The dipole moment μ_y of benzothiophene from energy bounds alone

Benzothiophene, C₈H₆S, has the SMILES c1ccc2sccc2c1, whose order numbers its heavy atoms. It is held planar, with these (y, z) in Å: C1 (0.50, −2.00), C2 (−0.90, −1.98), C3 (−1.60, −0.78), C4 (−0.89, 0.42), S5 (−1.50, 2.02), C6 (0.07, 2.69), C7 (1.06, 1.76), C8 (0.53, 0.42), C9 (1.22, −0.81). Hydrogens lie on the outer bisectors, with C–H = 1.09 Å. Ĥ is the Coulomb Hamiltonian of 10 π electrons (60 more are frozen) in 8 orbitals: π₁² π₂² π₃² π₄² π₅² of Hartree–Fock (RHF) in 6-31G, and the lowest 3 of the 4 virtual π combinations closest to the STO-3G space. Its rounded integrals define a finite-basis problem, not the continuum one. Energies are in mEh, with totals counted from E(RHF) = −703.791 Eh. The Fock levels are π₁ −554 (22% on C4), π₂ −459, π₃ −390 (19% each on C7 and S5), π₄ −320 (22% each on C1 and C4), π₅ −297, π₆ 184 (25% on C6), π₇ 227 (29% each on C1 and C4) and π₈ 313 (33% on C7). Percentages are uncertified weights of orbitals on atoms and, below, of vectors in excitations i → a of the RHF determinant (only the largest are listed).

ψ is the lowest of 1176 ¹A′ states (in Cs), and A is the dipole moment μ_y, Σqy over all charges q, about the centre of nuclear charge (in D). Operators are projected on these states. Enclose ⟨A⟩ in ψ from the concavity of the lowest energy of Ĥ + λA, using a sharp floor under the second level and these trial states, found anew at each λ in fixed orbitals: configuration interaction truncated by excitation rank. Bounds are rounded outwards. Widths are taken from the printed bounds; other table entries, intermediate steps and diagnostics use unrounded values.

As exceptions, the worked example's bounds on ⟨A⟩, its δ, each λ* and ratios quoted in the text come from the printed numbers. The Ritz bound U is rounded up, and Temple's L down.

Shell by shell, RHF gives 3.5492 (frozen electrons) − 2×0.0063 (π₁) + 2×0.0127 (π₂) − 2×0.5883 (π₃) − 2×0.1498 (π₄) − 2×0.4697 (π₅) ≈ 1.146. A's spectrum lies between A₋ = −34.6 and A₊ = 27.7. With ψ as a trial state, the lowest ¹A′ level of Ĥ + λ(A − 1.1) obeys E₀(λ) ≤ E₀(0) + λ(⟨A⟩ − 1.1). So ⟨A⟩ is enclosed by a Ritz bound U ≥ E₀(0) and Temple's L = E − σ²/(β − E) ≤ E₀(±λ), where E and σ are a trial state's mean energy and spread. β is the second level (at λ = 0, 31% π₄ → π₆) rounded down, and is proved by an untimed Cholesky factorization after lifting the lowest state. λ is in mEh per D.

CISDT (466 functions) has U = −62.8. At λ = 10, L = −72.34 − 61.726²/(183 + 72.34) ≈ −87.3, so ⟨A⟩ ≥ 1.1 + (−87.3 + 62.8)/10 ≈ −1.4. At λ = −10, L = −74.74 − 64.331²/(184 + 74.74) ≈ −90.8, so ⟨A⟩ ≤ 1.1 + (−62.8 + 90.8)/10 ≈ 3.9.
λ | E | σ | β | L | ⟨A⟩
−50 | −316.2 | 54.8 | −57 | −327.8 | ≤ 6.4
−20 | −106.7 | 58.2 | 156 | −119.7 | ≤ 4.0
−10 | −74.7 | 64.3 | 184 | −90.8 | ≤ 3.9
−5 | −66.2 | 66.0 | 192 | −83.1 | ≤ 5.2
−2 | −63.5 | 66.3 | 194 | −80.6 | ≤ 10.0
0 | −62.8 | 66.1 | 194 | −79.9 | –
2 | −63.0 | 65.7 | 194 | −79.8 | ≥ −7.4
5 | −64.8 | 64.7 | 191 | −81.2 | ≥ −2.6
10 | −72.3 | 61.7 | 183 | −87.3 | ≥ −1.4
20 | −105.2 | 53.6 | 148 | −116.6 | ≥ −1.6
50 | −366.6 | 58.1 | −145 | −381.9 | ≥ −5.3

Summed over excited states, the uncertified curvature −E₀″(0) is χ = 2×1.88²/328 (49% π₅ → π₆) + 2×3.39²/374 (29% π₄ → π₆) + 2×1.83²/477 (17% π₃ → π₈) + 2×2.63²/494 (26% π₁ → π₆) + … ≈ 0.208. If the uncertainty δ = U − L(0) = 17.1 and χ stayed constant, ±λ would give a width of 2δ/λ + χλ, which is least, 5.3, at λ* = √(34.2/0.208) ≈ 13. Of the actual 5.3, rounding aside, about 49% comes from the errors of L, 40% from curvature and the rest from the error of U.

For each trial space, trying round λ in a range set by λ*, the excitation gap and A's spread, and with the width in units of 0.116, the distance from RHF's 1.146 to the uncertified true 1.262:
trial | dimension | ms each | δ | λ* | best λ tried | lower | upper | width
RHF | 1 | <0.1 | 270 | 51 | ±20 | −26 | 26 | 450
CISD | 136 | 1 | 22 | 15 | ±10 | −2.4 | 5.0 | 64
CISDT | 466 | 10 | 17 | 13 | ±10 | −1.4 | 3.9 | 46
CISDTQ | 901 | 66 | 0.60 | 2.4 | ±2 | 0.7 | 1.8 | 9.5
CISDTQ5 | 1126 | 130 | 0.28 | 1.6 | ±2 | 0.91 | 1.62 | 6.1

From CISDT to CISDTQ5, δ shrinks 61-fold and the width 7.5-fold. Every interval contains the RHF value, 1.146, so the direction of the correlation shift is not decided. ⟨A⟩ is positive, as CISDTQ is the first to prove. Of the uncertified shift, 0.116, changes of occupation (chiefly π₄ −0.049, π₅ −0.060, π₆ +0.074, π₇ +0.055 and π₈ +0.048) supply −0.163. The other 0.279 is off-diagonal, A_pq times the density matrix, with its largest terms from π₂–π₅ (2×4.65×0.0141 ≈ 0.13), π₁–π₃ (2×4.81×0.00676 ≈ 0.065) and π₅–π₆ (2×2.42×0.0116 ≈ 0.056).